Bounds on ground-state correlations in the Hubbard model on the square lattice at n = 1

Spin-½ electrons move on an infinite two-dimensional lattice. The bond vectors, in the lattice basis, are (1,0), (0,1). Each site has four bonds.

  H = −Σ_bonds t T_ij + Σ_sites (U/2) q_i²,

with T_ij = Σ_σ (c†_iσ c_jσ + h.c.) and q_i = n_i − 1. Here t = 1 and U = 10. There is n = 1 electron per site, and e is the ground-state energy per site. What can be proved about ⟨q(00)²⟩ and ⟨S(00)·S(01)⟩, with S_i the spin at i, and about other local means, in any ground state averaged over the translations and point symmetries of H? Sites are named by position, so 10 is the site at (1,0).

Bounds and proved ranges are rounded outwards (lower ends down, upper ends up). Percentages and ratios come from the printed numbers.

Averaging also over spin rotations and the particle–hole symmetry changes none of the means bounded here. The state's expectation values (moments) have the given density, and obey four more kinds of constraint. Minimizing and maximizing a mean over all symmetric moments that do so is a semidefinite program, whose dual certifies the range.

Positivity: ⟨O†O⟩ ≥ 0 for every O on one bond, and for all linear combinations of the following. Operators are taken from windows: those of radius 0 to 3, counted in bonds, around the site 00 hold 1, 5, 13 and 25 sites. The largest supplies c_i; b_i. That of radius 2 supplies S_i; {n_i, n_i²}; c_i c_i; c†_i c_j; c_i c_j; q_i c_j; S_i c_j; c†_i c_j c_j; S_i S_j; S_i b_j. Here a pair i, j is a bond; b_iσ = (2n_i,−σ − 1)c_iσ. Adjoints and all spin components are included. Positivity is also imposed for all O on the sites 00 01 10 11. These involve 598 moments and give e ≥ −0.4860.

Energy: a ground state lies below every trial state. Uncorrelated sites, filled at random so as to minimize just the on-site terms, have energy 0. A Hartree–Fock state in a doubled cell (local spins up to 0.46, hardly any net spin) gives e ≤ −0.3816. Separate strips holding 7/8 of the bonds, in matrix-product states of bond dimension 120, give e ≤ −0.3868. So the moments' energy is held below −0.3868.

Stationarity: ⟨[H, O]⟩ = 0 for every number-conserving O. A search among O of low degree gave three independent equations with no new moments, raising the bound to −0.4851. An example follows. We write P_ij = c†_i↑ c†_i↓ c_j↓ c_j↑ + h.c., X_ij = Σ_σ (c†_iσ c_jσ + h.c.)(n_i,−σ − ½), Y_ij = Σ_σ (c†_iσ c_jσ + h.c.)(n_i,−σ − n_j,−σ)², S_ij = ½ c†_i σ c_j + h.c. (σ being the Pauli matrices) and R_kij = c†_k↑ c†_k↓ (c_i↓ c_j↑ + c_j↓ c_i↑) + h.c.
O = Σ_σ (n_i,−σ − ½) c†_iσ c_jσ − h.c., with i = 20, j = 10, gives after merging equivalent terms
  −1 + 2⟨q(10)²⟩ − ⟨q(10) q(20)⟩ + 4⟨S(10)·S(20)⟩ + 2⟨P(10,20)⟩ + 5⟨Y(10,20)⟩ + 2⟨X(10,21)⟩ + ⟨X(00,20)⟩ − ⟨q(20) T(10,21)⟩ + 4⟨S(20)·S(10,21)⟩ + 2⟨R(20,10,21)⟩ − 0.5⟨q(20) T(10,30)⟩ + 2⟨S(20)·S(10,30)⟩ + ⟨R(20,10,30)⟩ = 0.
Without stationarity, the moments found at the lowest and highest ⟨q(00)²⟩ make it −1.08 and 0.89.

Stability: the state is a ground state of H − μN for some chemical potential μ, so ⟨O†[H − μN, O]⟩ ≥ 0. This is imposed for linear combinations of one-site operators from the window of radius 2. Particle–hole symmetry allows μ = 0, so they may add or remove particles. For Hermitian O it is the sum rule ⟨[O, [H, O]]⟩ ≥ 0:
  O = q(00) gives 4⟨T(00,01)⟩ ≥ 0.

The table has the proved ranges as constraints are added, and then as some are weakened again.
constraints | ⟨q(00)²⟩ | ⟨S(00)·S(01)⟩ | seconds
single bonds and energy | 0.002 to 0.674 | −0.749 to 0.113 | <0.1
positivity and energy | 0.028 to 0.183 | −0.352 to −0.105 | 8
+ stationarity | 0.056 to 0.157 | −0.338 to −0.106 | 9
+ stability | 0.056 to 0.156 | −0.338 to −0.106 | 9
all four, with the mean-field ceiling −0.3816 | 0.055 to 0.158 | −0.338 to −0.099 | 9
no energy ceiling | 0.000 to 0.210 | −0.338 to 0.250 | 8
no energy ceiling and no stability | 0.000 to 1.000 | −0.339 to 0.250 | 6
For ⟨q(00)²⟩, stationarity narrows the range by 35%. With no ceiling it is 2.1 times as wide, and there stability cuts 79% of the range. For ⟨S(00)·S(01)⟩, stationarity narrows the range by 6.1%. With no ceiling it is 2.5 times as wide.

With all constraints, the proved ranges are these, beside uncertified values.
mean | bonds apart | proved range | best trial state | mean field
⟨q(00)²⟩ | 0 | 0.056 to 0.156 | 0.067 | 0.070
⟨T(00,01)⟩ | 1 | 0.335 to 0.583 | 0.360 | 0.365
⟨S(00)·S(01)⟩ | 1 | −0.338 to −0.106 | −0.271 | −0.228
⟨S(00)·S(11)⟩ | 2 | −0.271 to 0.229 | 0.138 | 0.215
⟨S(00)·S(20)⟩ | 2 | −0.435 to 0.250 | 0.121 | 0.215
⟨q(00) q(01)⟩ | 1 | −0.051 to 0.006 | −0.015 | −0.017
⟨q(00) q(20)⟩ | 2 | −0.053 to 0.055 | −0.0004 | −0.0001
⟨q(00) q(11)⟩ | 2 | −0.046 to 0.043 | −0.001 | −0.001
⟨P(00,01)⟩ | 1 | 0.000 to 0.040 | 0.015 | 0.017

The sign of the spin correlation is antiferromagnetic for ⟨S(00)·S(01)⟩, and left open for ⟨S(00)·S(11)⟩ and ⟨S(00)·S(20)⟩. The ranges exclude none of the mean-field values. The energy itself is known to 25% of the 0.3868 gained over the uncorrelated sites: −0.4851 ≤ e ≤ −0.3868.